Can one electron bind five equal nuclei as an irregular cluster? Bounding the critical charge with a few certificates

An electron moves around these fixed nuclei, whose positions in bohr are R times these (x, y, z):
  1: charge 1 at (0.1, −0.6, −0.3)
  2: charge 1 at (−1, −0.1, 0)
  3: charge 1 at (0.3, 0.6, −0.3)
  4: charge 1 at (−0.2, 0.3, 0.4)
  5: charge 1 at (0.8, −0.3, 0.3)
E(R) is the ground-state energy. In atomic units, without the constant repulsion between the nuclei, H = −∇²/2 + V, where V is the sum over the nuclei of −(charge)/(distance from the nucleus). Write Δ for ∇².

The nuclei repel with an energy C/R, where C, the sum of their inverse distances at R = 1, is just over 8.525. If every nucleus has charge Z ≤ 2 instead, and all distances are divided by Z, the total energy is Z²(E(R) + ZC/R). An atom and bare nuclei far apart have −Z²/2. So the shape is bound only if
  ZC < −R(E(R) + 1/2).
Variational calculations with many Gaussians find the right side largest near R = 2.5, where E ≈ −2.1998 makes it 4.250 (computed). So the condition can be met up to about Z = 0.499. The task is to prove, without a basis set, that the right side is at most K = 4.4 for every R up to 10.

A few values of R are enough. With lengths in units of R, R²H is the kinetic energy plus R times a fixed potential, so R²E(R) is a minimum of linear functions of R. It is therefore concave, and lies above its chords. It is 0 at R = 0. The claim is that it lies above the parabola −R²/2 − KR. If a proved bound E ≥ e puts it above by a margin
  m = R²(1/2 + e) + KR,
call √(2m) that point's radius. The chord between two points R₁ < R₂ stays above the parabola if R₂ − R₁ is at most the sum of their radii, since the tangent from each point touches the parabola one radius away. So it is enough to cover the range from 0 to 10 with intervals of these radii, the last of them centred at 10 or beyond.

The local energy of φ = exp(−S) is
  W = Hφ/φ = V + ΔS/2 − |∇S|²/2.
For any state ψ, integration by parts gives ⟨ψ|H − W|ψ⟩ = ∫|∇ψ − ψ∇φ/φ|²/2 ≥ 0, so E ≥ inf W (Barta's inequality). Here S must be finite inside the region. It may have cusps, but no kink across a surface, which would add a delta function to W. “Proved” means that W ≥ the bound was verified for all configurations by interval arithmetic on boxes, with 1/r as a coordinate far away, and with each pole bounded through its coefficient. Proved bounds on E, and their radii, are rounded down.

Terms that are alike share a coefficient, and are written as sums:
  Σ is over all the nuclei
  Σ_A is over nucleus 1
  Σ_B is over nucleus 2
  Σ_C is over nucleus 3
  Σ_D is over nucleus 4
  Σ_F is over nucleus 5
  Σ_K is over the pair (3, 4), 0.91R apart
  Σ_L is over the pair (1, 5), 0.97R apart
  Σ_O is over the pair (1, 3), 1.2R apart
  Σ_P is over the pair (1, 4), 1.2R apart
  Σ_T is over the triple (3, 4, 5)
Inside a sum, a, b and d are the electron's distances from the first, second and third nucleus. So |∇a| = 1 and Δa = 2/a, and c = ∇a·∇b is the cosine of the angle between the directions to the two nuclei. Also r² = x² + y² + z².

Each new term in S comes from a scan of simple ones, with constants sized from the charges and the variational calculation at that R. Every candidate in turn is added, with all the coefficients roughly optimized, and one is picked by how much of the gap to the computed E it closes, with a penalty for its length. The other candidates shown are sampled afterwards, favouring those that gain, but leaving out any that beat it or nearly tie.

Round 1. Try R = 0.7. There E ≈ −5.40 (computed), which would allow a radius of 1.2. With only the terms Σ_A(a), Σ_B(a), Σ_C(a), Σ_D(a) and Σ_F(a), S loses too much of the margin. Try about 90 candidates for another term, including these:
  term | best bound | radius
  ln(Σ(exp(−1.2a))) | −5.57 | 1.1
  ln(Σ(1/(1 + a))) | −6.03 | 0.86
  ln(Σ_A(exp(−0.8a)) + Σ_B(exp(−0.8a)) + 1.5 Σ_C(exp(−0.8a)) + Σ_D(exp(−0.8a)) + Σ_F(exp(−0.8a))) | −5.66 | 1.1
Keep ln(Σ(exp(−1.2a))).
With S = 0.1 Σ_A(a) − 0.03 Σ_B(a) + 0.05 Σ_C(a) + 0.2 Σ_D(a) − 0.01 Σ_F(a) − 2.1 ln(Σ(exp(−1.2a))), E ≥ −5.6 is proved.
So m = 0.7²(1/2 − 5.6) + 4.4×0.7 ≈ 0.581, and the radius is at least 1.07, which reaches from 0 to 1.77. The intervals now reach R = 1.77.

Round 2. Step beyond the intervals by about the last radius, and try R = 2.7. There E ≈ −2.072 (computed), which would allow a radius of 0.92. The terms so far give at best −2.194 (computed), which loses too much of the margin. Try about 360 candidates for another term, including these:
  term | best bound | radius
  ln(Σ_A(exp(−0.8a)) + Σ_B(exp(−0.8a)) + Σ_C(exp(−0.8a)) + 0.5 Σ_D(exp(−0.8a)) + Σ_F(exp(−0.8a))) | −2.192 | none
  ln(Σ_A(exp(−0.8a)) + Σ_B(exp(−0.8a)) + Σ_C(exp(−0.8a)) + 1.5 Σ_D(exp(−0.8a)) + Σ_F(exp(−0.8a))) | −2.144 | none
  ln(Σ(1/(3 + a))) | −2.193 | none
  z²/√(2 + r²) | −2.193 | none
Keep ln(Σ_A(exp(−0.8a)) + Σ_B(exp(−0.8a)) + Σ_C(exp(−0.8a)) + 1.5 Σ_D(exp(−0.8a)) + Σ_F(exp(−0.8a))). That is still too low, so try about 320 candidates for another term, including these:
  term | best bound | radius
  Σ_P(ab/(a + b)) | −2.135 | none
  ln(Σ(1/(3 + a)⁴)) | −2.139 | none
  Σ_P((a − b)²/(a + b)²) | −2.131 | none
  Σ_K((a − b)²) | −2.143 | none
Keep Σ_P((a − b)²/(a + b)²). That is still too low, so try about 360 candidates for another term, including these:
  term | best bound | radius
  ln(Σ_A(exp(−0.8a)) + Σ_B(exp(−0.8a)) + 1.5 Σ_C(exp(−0.8a)) + Σ_D(exp(−0.8a)) + Σ_F(exp(−0.8a))) | −2.126 | 0.23
  Σ_L(a/(5 + b)) | −2.129 | 0.096
  ln(Σ_A(exp(−a)) + 0.5 Σ_B(exp(−a)) + Σ_C(exp(−a)) + Σ_D(exp(−a)) + Σ_F(exp(−a))) | −2.121 | 0.35
  Σ_L(a/(1 + b)) | −2.130 | none
Keep ln(Σ_A(exp(−a)) + 0.5 Σ_B(exp(−a)) + Σ_C(exp(−a)) + Σ_D(exp(−a)) + Σ_F(exp(−a))). That is still too low, so try about 310 candidates for another term, including these:
  term | best bound | radius
  Σ_O(ab/(1 + a + b)) | −2.118 | 0.41
  Σ_T(abd/(a + b + d)²) | −2.116 | 0.45
  Σ_O((a − b)⁴) | −2.115 | 0.46
  Σ_O(ab/(0.5 + a + b)) | −2.118 | 0.41
Keep Σ_O((a − b)⁴). That is still too low, so try about 320 candidates for another term, including these:
  term | best bound | radius
  Σ_C(√(0.5 + a²)) | −2.113 | 0.49
  Σ_B(√(5 + a²)) | −2.115 | 0.46
  ln(Σ(1/(5 + a)²)) | −2.110 | 0.53
  Σ_B(√(2 + a²)) | −2.115 | 0.46
Keep ln(Σ(1/(5 + a)²)). That still loses over half of the margin, but S has reached its limit of 11 terms.
With S = 0.099 Σ_A(a) + 0.07 Σ_B(a) + 0.1 Σ_C(a) + 0.05 Σ_D(a) + 0.07 Σ_F(a) + 0.49 ln(Σ(exp(−1.2a))) − 1.8 ln(Σ_A(exp(−0.8a)) + Σ_B(exp(−0.8a)) + Σ_C(exp(−0.8a)) + 1.5 Σ_D(exp(−0.8a)) + Σ_F(exp(−0.8a))) + 0.07 Σ_P((a − b)²/(a + b)²) − 0.7 ln(Σ_A(exp(−a)) + 0.5 Σ_B(exp(−a)) + Σ_C(exp(−a)) + Σ_D(exp(−a)) + Σ_F(exp(−a))) − 0.0003 Σ_O((a − b)⁴) + ln(Σ(1/(5 + a)²)), E ≥ −2.114 is proved.
So m = 2.7²(1/2 − 2.114) + 4.4×2.7 ≈ 0.114, and the radius is at least 0.47, which reaches from 2.23 to 3.17. That leaves a hole between 1.77 and 2.23.

Round 3. Try R = 2, inside the hole. There E ≈ −2.612 (computed), which would allow a radius of 0.84. The terms so far lose over half of the margin, but S has reached its limit of 11 terms.
With S = 0.122 Σ_A(a) + 0.06 Σ_B(a) + 0.11 Σ_C(a) + 0.02 Σ_D(a) + 0.07 Σ_F(a) + 0.18 ln(Σ(exp(−1.2a))) − 2.3 ln(Σ_A(exp(−0.8a)) + Σ_B(exp(−0.8a)) + Σ_C(exp(−0.8a)) + 1.5 Σ_D(exp(−0.8a)) + Σ_F(exp(−0.8a))) + 0.05 Σ_P((a − b)²/(a + b)²) − 0.3 ln(Σ_A(exp(−a)) + 0.5 Σ_B(exp(−a)) + Σ_C(exp(−a)) + Σ_D(exp(−a)) + Σ_F(exp(−a))) − 0.0007 Σ_O((a − b)⁴) + 1.4 ln(Σ(1/(5 + a)²)), E ≥ −2.664 is proved.
So m = 2²(1/2 − 2.664) + 4.4×2 ≈ 0.144, and the radius is at least 0.53, which reaches from 1.47 to 2.53. The intervals now reach R = 3.17.

Round 4. Step beyond the intervals by about the last radius, and try R = 3.6. There E ≈ −1.656 (computed), which would allow a radius of 1.3. The terms so far lose over half of the margin, but S has reached its limit of 11 terms.
With S = 0.08 Σ_A(a) + 0.07 Σ_B(a) + 0.1 Σ_C(a) + 0.08 Σ_D(a) + 0.07 Σ_F(a) + 0.54 ln(Σ(exp(−1.2a))) − 1.7 ln(Σ_A(exp(−0.8a)) + Σ_B(exp(−0.8a)) + Σ_C(exp(−0.8a)) + 1.5 Σ_D(exp(−0.8a)) + Σ_F(exp(−0.8a))) + 0.05 Σ_P((a − b)²/(a + b)²) − 0.6 ln(Σ_A(exp(−a)) + 0.5 Σ_B(exp(−a)) + Σ_C(exp(−a)) + Σ_D(exp(−a)) + Σ_F(exp(−a))) − 0.0001 Σ_O((a − b)⁴) + 0.9 ln(Σ(1/(5 + a)²)), E ≥ −1.702 is proved.
So m = 3.6²(1/2 − 1.702) + 4.4×3.6 ≈ 0.262, and the radius is at least 0.72, which reaches from 2.88 to 4.32. The intervals now reach R = 4.32.

Round 5. Step beyond the intervals by about the last radius, and try R = 5. There E ≈ −1.297 (computed), which would allow a radius of 2.0.
With S = 0.046 Σ_A(a) − 0.006 Σ_B(a) + 0.01 Σ_C(a) + 0.09 Σ_D(a) − 0.01 Σ_F(a) + 0.43 ln(Σ(exp(−1.2a))) − ln(Σ_A(exp(−0.8a)) + Σ_B(exp(−0.8a)) + Σ_C(exp(−0.8a)) + 1.5 Σ_D(exp(−0.8a)) + Σ_F(exp(−0.8a))) + 0.2 Σ_P((a − b)²/(a + b)²) − 0.6 ln(Σ_A(exp(−a)) + 0.5 Σ_B(exp(−a)) + Σ_C(exp(−a)) + Σ_D(exp(−a)) + Σ_F(exp(−a))) − 0.00004 Σ_O((a − b)⁴) − ln(Σ(1/(5 + a)²)), E ≥ −1.345 is proved.
So m = 5²(1/2 − 1.345) + 4.4×5 ≈ 0.875, and the radius is at least 1.32, which reaches from 3.68 to 6.32. The intervals now reach R = 6.32.

Round 6. Step beyond the intervals by about the last radius, and try R = 7.5. There E ≈ −1.014 (computed), which would allow a radius of 2.9.
With S = 0.043 Σ_A(a) − 0.035 Σ_B(a) − 0.006 Σ_C(a) + 0.06 Σ_D(a) − 0.04 Σ_F(a) − 0.02 ln(Σ(exp(−1.2a))) − 1.7 ln(Σ_A(exp(−0.8a)) + Σ_B(exp(−0.8a)) + Σ_C(exp(−0.8a)) + 1.5 Σ_D(exp(−0.8a)) + Σ_F(exp(−0.8a))) + 0.4 Σ_P((a − b)²/(a + b)²) + 0.5 ln(Σ_A(exp(−a)) + 0.5 Σ_B(exp(−a)) + Σ_C(exp(−a)) + Σ_D(exp(−a)) + Σ_F(exp(−a))) − 0.000001 Σ_O((a − b)⁴) − ln(Σ(1/(5 + a)²)), E ≥ −1.034 is proved.
So m = 7.5²(1/2 − 1.034) + 4.4×7.5 ≈ 2.96, and the radius is at least 2.43, which reaches from 5.07 to 9.93. The intervals now reach R = 9.93.

Round 7. The end of the range needs a certificate of its own, so try R = 10. There E ≈ −0.883 (computed), which would allow a radius of 3.4.
With S = 0.042 Σ_A(a) − 0.027 Σ_B(a) − 0.005 Σ_C(a) + 0.042 Σ_D(a) − 0.033 Σ_F(a) + 0.06 ln(Σ(exp(−1.2a))) − 2.5 ln(Σ_A(exp(−0.8a)) + Σ_B(exp(−0.8a)) + Σ_C(exp(−0.8a)) + 1.5 Σ_D(exp(−0.8a)) + Σ_F(exp(−0.8a))) + 0.4 Σ_P((a − b)²/(a + b)²) + ln(Σ_A(exp(−a)) + 0.5 Σ_B(exp(−a)) + Σ_C(exp(−a)) + Σ_D(exp(−a)) + Σ_F(exp(−a))) + 0.000001 Σ_O((a − b)⁴) − 0.6 ln(Σ(1/(5 + a)²)), E ≥ −0.894 is proved.
So m = 10²(1/2 − 0.894) + 4.4×10 ≈ 4.60, and the radius is at least 3.03, which reaches from 6.97 to 13.03. The intervals now reach R = 13.03.

These 7 certificates prove E(R) ≥ −1/2 − 4.4/R for all R ≤ 10. So at none of those sizes can one electron bind this shape if 0.517 ≤ Z ≤ 2, where the lower end is just over K/C. In particular, H₅⁴⁺ is not bound in this shape at any of these sizes.